Rotational levels of ⁹Be²⁷Al⁺ up to J = 80

For the ¹Σ⁺ state of ⁹Be²⁷Al⁺, let ρ = r/(2.837 Å) > 0 be the scaled bond length and z = 1 − 1/ρ. At rotational quantum number J, in cm⁻¹,

H_J = 0.31(−d²/dρ² + J(J + 1)/ρ²) + V, V = 48160z² − 55600z³ − 18500z⁴ − 53500z⁵ + 450000z⁶.

The constant B = 0.31 belongs to the reduced mass 6.7557 u. V was fitted to B3LYP/def2-TZVPP energies from 2.42 to 3.70 Å (rms error 1 cm⁻¹ about its unrounded minimum) and made to keep a single well outside that range; the rounded numbers define H_J.

Bound the lowest eigenvalue E(J) for J ≤ 80, and the rotational constant B₀ = 0.31⟨1/ρ²⟩ of the J = 0 state. All claims are about this model, not about experiment.

Bounds, including the coefficients of linear ones, the range of B₀'s percentage change and any figure marked "at least", are rounded outwards (lower ones down, upper ones up). Gaps and percentages come from the printed numbers.

By Sturm's theorem V ≥ 30840(z − 0.0004)² − 0.02 for all z < 1. The right side is Kratzer's potential, 30840/ρ² − 61655.33/ρ + 30815.31. Its 1/ρ² term joins the centrifugal one, leaving a Coulomb problem at any J. With g = 30840/0.31 = 99483.8710 and n = ½ + √(g + (J + ½)²),

E(J) ≥ 30840·0.9996²·(1 − g/n²) − 0.02.

At J = 0, n = 315.911035 and E ≥ 97.5; at J = 80, n = 326.021306 and E ≥ 1973.1. The curve 30000(z + 0.004)² − 2, also under V and with its own g = 96774.1935, gives a lower bound β on the next level when n is raised by 1.

Trial functions ρ^p exp(−bρ) have rational moments. For J = 0 take p = 392.9 and b = 391, so that (785.8 − k)⟨zᵏ⁺¹⟩ = (3.8 − 2k)⟨zᵏ⟩ + k⟨zᵏ⁻¹⟩ and ⟨z⟩ = 0.00484, ⟨z²⟩ = 0.0012853, ⟨z³⟩ = 1.20×10⁻⁵, ⟨z⁴⟩ = 4.89×10⁻⁶, ⟨z⁵⟩ = 3.52×10⁻⁸ and ⟨z⁶⟩ = 3.10×10⁻⁸. The kinetic energy is 0.31·391²/784.8 = 60.389 and ⟨V⟩ = 61.900 − 0.668 − 0.091 − 0.002 + 0.014. The sum ε, rounded up below, is an upper bound, and with the variance σ² Temple's lower bound is ε − σ²/(β − ε).

J | Kratzer's bound | p | b | ε | σ² | β | Temple's bound
0 | 97.5 | 392.9 | 391 | 121.55 | 39.7 | 287.6 | 121.30
20 | 226.4 | 392.9 | 390 | 250.32 | 38.8 | 416.4 | 250.08
40 | 594.9 | 388 | 382 | 620.37 | 39.0 | 784.3 | 620.12
60 | 1185.8 | 381 | 370 | 1219.88 | 38.9 | 1373.9 | 1219.61
80 | 1973.1 | 369.9 | 352 | 2029.01 | 38.9 | 2158.6 | 2028.70

At J = 80 the gap between the bounds, relative to the rotational energy 1907, is 2.9% with Kratzer's curve (200 ms) and 0.016% with Temple's (70 ms, given β). Mixing in the powers ρ^(p−2) to ρ^(p+2) gives [2028.94528, 2028.94579], or 2.7×10⁻⁵% (4 ms, given β, p and b), and with ρ^(p−4) to ρ^(p+4) the gap is 5.2×10⁻⁸% (6 ms). Those nine functions give 121.489020 ≤ E(0) ≤ 121.489021, 250.263198 ≤ E(20) ≤ 250.263200, 620.308575 ≤ E(40) ≤ 620.308576, 1219.812484 ≤ E(60) ≤ 1219.812485 and 2028.945738 ≤ E(80) ≤ 2028.945739.

H_J is linear in λ = J(J + 1), so E is a minimum of linear functions and concave in λ. It lies above the chord from λ = 0 to 6480, and below the line given by the J = 0 trial function, whose ⟨1/ρ²⟩ is 782²/(785.8·784.8). For all 81 values of J at once,

121.489 + 0.29436λ ≤ E(J) ≤ 121.55 + 0.307401λ.

At J = 40 (λ = 1640) this reads 604.2394 ≤ E ≤ 625.68764. The chord loses 16 there, against 25 for Kratzer's curve.

B₀ is the slope at λ = 0, so it lies between the slopes of the chords on either side. The operator is just as well defined for the unphysical λ = ±¼. Thirteen functions give E ≥ 121.41215927 at λ = −¼, E ≤ 121.48902086 at 0 and E ≥ 121.56588219 at ¼, so 0.3074453 ≤ B₀ ≤ 0.3074464. Zero-point motion thus changes the rotational constant of ⁹Be²⁷Al⁺ by −0.8241% to −0.8237%. Dunham's first-order estimate, with ω = 2√(0.31·48160) and a₁ = −55600/48160 − 2, is B + 3B²(1 + a₁)/ω = 0.3074582, too high by at least 1.1×10⁻⁵.

Concavity also makes the rigid rotor E(0) + B₀λ an upper bound. Its certified excess, beside the usual centrifugal estimate (0.31²/48160)λ², is:

J | excess | estimate
20 | [0.35284, 0.35332] | 0.351994
40 | [5.3907, 5.3926] | 5.3669
60 | [26.9263, 26.9304] | 26.730
80 | [84.7888, 84.7960] | 83.789

At J = 80 the estimate is too low by at least 0.99.

Gaps and ratios use the printed bounds unless stated. Intermediate decimals and uncertified values are each rounded from full precision.